Delsarte–Yudin and Cohn–Woo three-point bounds for 24 axes on ℝP⁵ with the softened repulsion 1/(r² + 0.25)^(3/2)

N = 24 undirected axes in ℝ⁶ act as classical particles. Two at an angle θ have the distance r = sin θ. The energy E sums 1/(r² + 0.25)^(3/2) over all 276 pairs, and E₀ is its minimum.

Bounds are rounded outwards (lower ones down, upper ones up). The percentages that pairs and triples leave or close come from the printed bounds.

With t = cos²θ, a pair has f(t) = 1/(1.25 − t)^(3/2). The zonal polynomials of ℝP⁵ are P₁ = (6t − 1)/5, P₂ = (80t² − 48t + 3)/35, P₃ = (112t³ − 120t² + 30t − 1)/21, P₄ = (2304t⁴ − 3584t³ + 1680t² − 240t + 5)/165, … By the addition theorem, each structure factor S_k = 1 + (1/12) Σ_pairs P_k(t) is a sum of squares. For h = Σ c_k P_k,
E = 288 c₀ − 12 h(1) + Σ_pairs (f − h) + 12 Σ_(k≥1) c_k S_k,
so E₀ ≥ 288 c₀ − 12 h(1) if h ≤ f and c₁, c₂, … ≥ 0.

Where should h touch f? The uniform moments are ⟨t^j⟩ = 1/6, 1/16, 1/32, … If S₁ to S_m vanished, a particle's 23 partners would have Σ t^j = 24⟨t^j⟩ − 1 = 3, 1/2, −1/4, … up to j = m. Rule m, the Gauss or Radau quadrature for these sums, puts w partners at each root t of a polynomial. As f's derivatives are nonnegative, its Hermite interpolant there is an h ≤ f. Each has c_k ≥ 0, and proves E₀ ≥ 12 Σ w f. The last column is the rule's own 1 + Σ w P_(m+1)(t), which no real configuration can make negative. All entries are calculated from the unrounded t and w.
m | polynomial | t (w) | f(t) | lower bound | S_(m+1)
1 | 23t − 3 | 3/23 (23) | 0.8442 | 232.98 | −0.25
2 | t(6t − 1) | 0 (5), 1/6 (18) | 0.7155, 0.8869 | 234.495 | 1.8
At m = 3, 10t² + 29t − 4 has a root outside (0, 1). Rule 2 has S₄ = 0.81, S₅ = 0.76, S₆ = 1.4, S₇ = 0.71, S₈ = 1.1, and nothing negative up to k = 14, so by duality those degrees add nothing.

For an explicit h of degree 2, round the nodes to 0, 0.15, 0.15 (doubled where h is tangent). Calculated unrounded and shown to 5 decimals, f's divided differences are
order 0: 0.71554, 0.86678, 0.86678
order 1: 1.00828, 1.18198
order 2: 1.15797
h = 0.71554 + 1.00828t + 1.15797t(t − 0.15)
= 0.71554 + 0.83459t + 1.15797t²
= 0.92701 + 1.27447 P₁ + 0.50661 P₂.
Here f − h = t(t − 0.15)² f⁽³⁾(ξ)/6 ≥ 0, h(1) = 2.7081 and E₀ ≥ 234.48.

Could real particles follow rule 2? Call its shells A, B. The polynomials ℓ_a = Σ ℓ_ak P_k that are 1 on shell a and 0 on the others are −5 P₁, 1 + 5 P₁. Sums of their products would be uniform averages, so a pair in shell c, at t, would carry 24 Σ ℓ_ak ℓ_bk P_k(t)/n_k − ℓ_a(1)δ_bc − ℓ_b(1)δ_ac triangles with the other sides a and b, where n_k = 1, 20 counts harmonics. The table uses the unrounded t and ℓ.
ab on c | Gram determinant (best signs) | count
AA on A | 1 | 4
AB on A | 0.833 | 0
BB on A | 0.667 | 18
AA on B | 0.833 | 0
AB on B | 0.667 | 5
BB on B | 0.636 | 12
The counts show no obstruction.

For three distinct particles x, y, z let u = x·y, v = x·z, p = y·z − uv and q = (1 − u²)(1 − v²). The zonal polynomials of the azimuths about x become Q₀ = 1, Q₁ = p, Q₂ = (5p² − q)/4, Q₃ = (7p³ − 3pq)/4, Q₄ = (21p⁴ − 14p²q + q²)/8, Q₅ = (33p⁵ − 30p³q + 5pq²)/8, … Averaged over triples, for i, j of the parity of k, M_k[i, j] = 22⟨u^i v^j Q_k⟩ + ⟨u^(i+j) (1 − u²)^k⟩ is positive semidefinite, by the same addition theorem, and the Gram determinant requires q ≥ p². A semidefinite program adds this up to total degree D, and interval arithmetic verifies its bound (D = 20 lost precision and is left out).
D | moments | nearest shells t (w) with w > 0.06, uncertified | lower bound | seconds
8 | 14 | 0 (5), 0.17 (18) | no gain | 0.2
12 | 33 | 0 (5), 0.17 (18) | no gain | 0.3
16 | 63 | 0 (5), 0.17 (18) | no gain | 0.9

The best of 1000 numerical descents has, numerically, the same distances around every particle. Its pairs lie at t = 0.004 (×12), 0.039 (×24), 0.078 (×96), 0.171 (×96), 0.219 (×24), 0.244 (×24), where f = 0.7190, 0.7504, 0.7884, 0.8919, 0.9559, 0.9904 (at the unrounded t). Its verified energy gives 234.495 ≤ E₀ ≤ 234.657. Random positions average 267.85, so the correlation energy (the amount that the upper bound saves) is 33.19. Pairs alone leave 0.49% of the correlation energy. Triples close 0% of that at D = 8, 0% at D = 12 and 0% at D = 16, leaving 0.49%.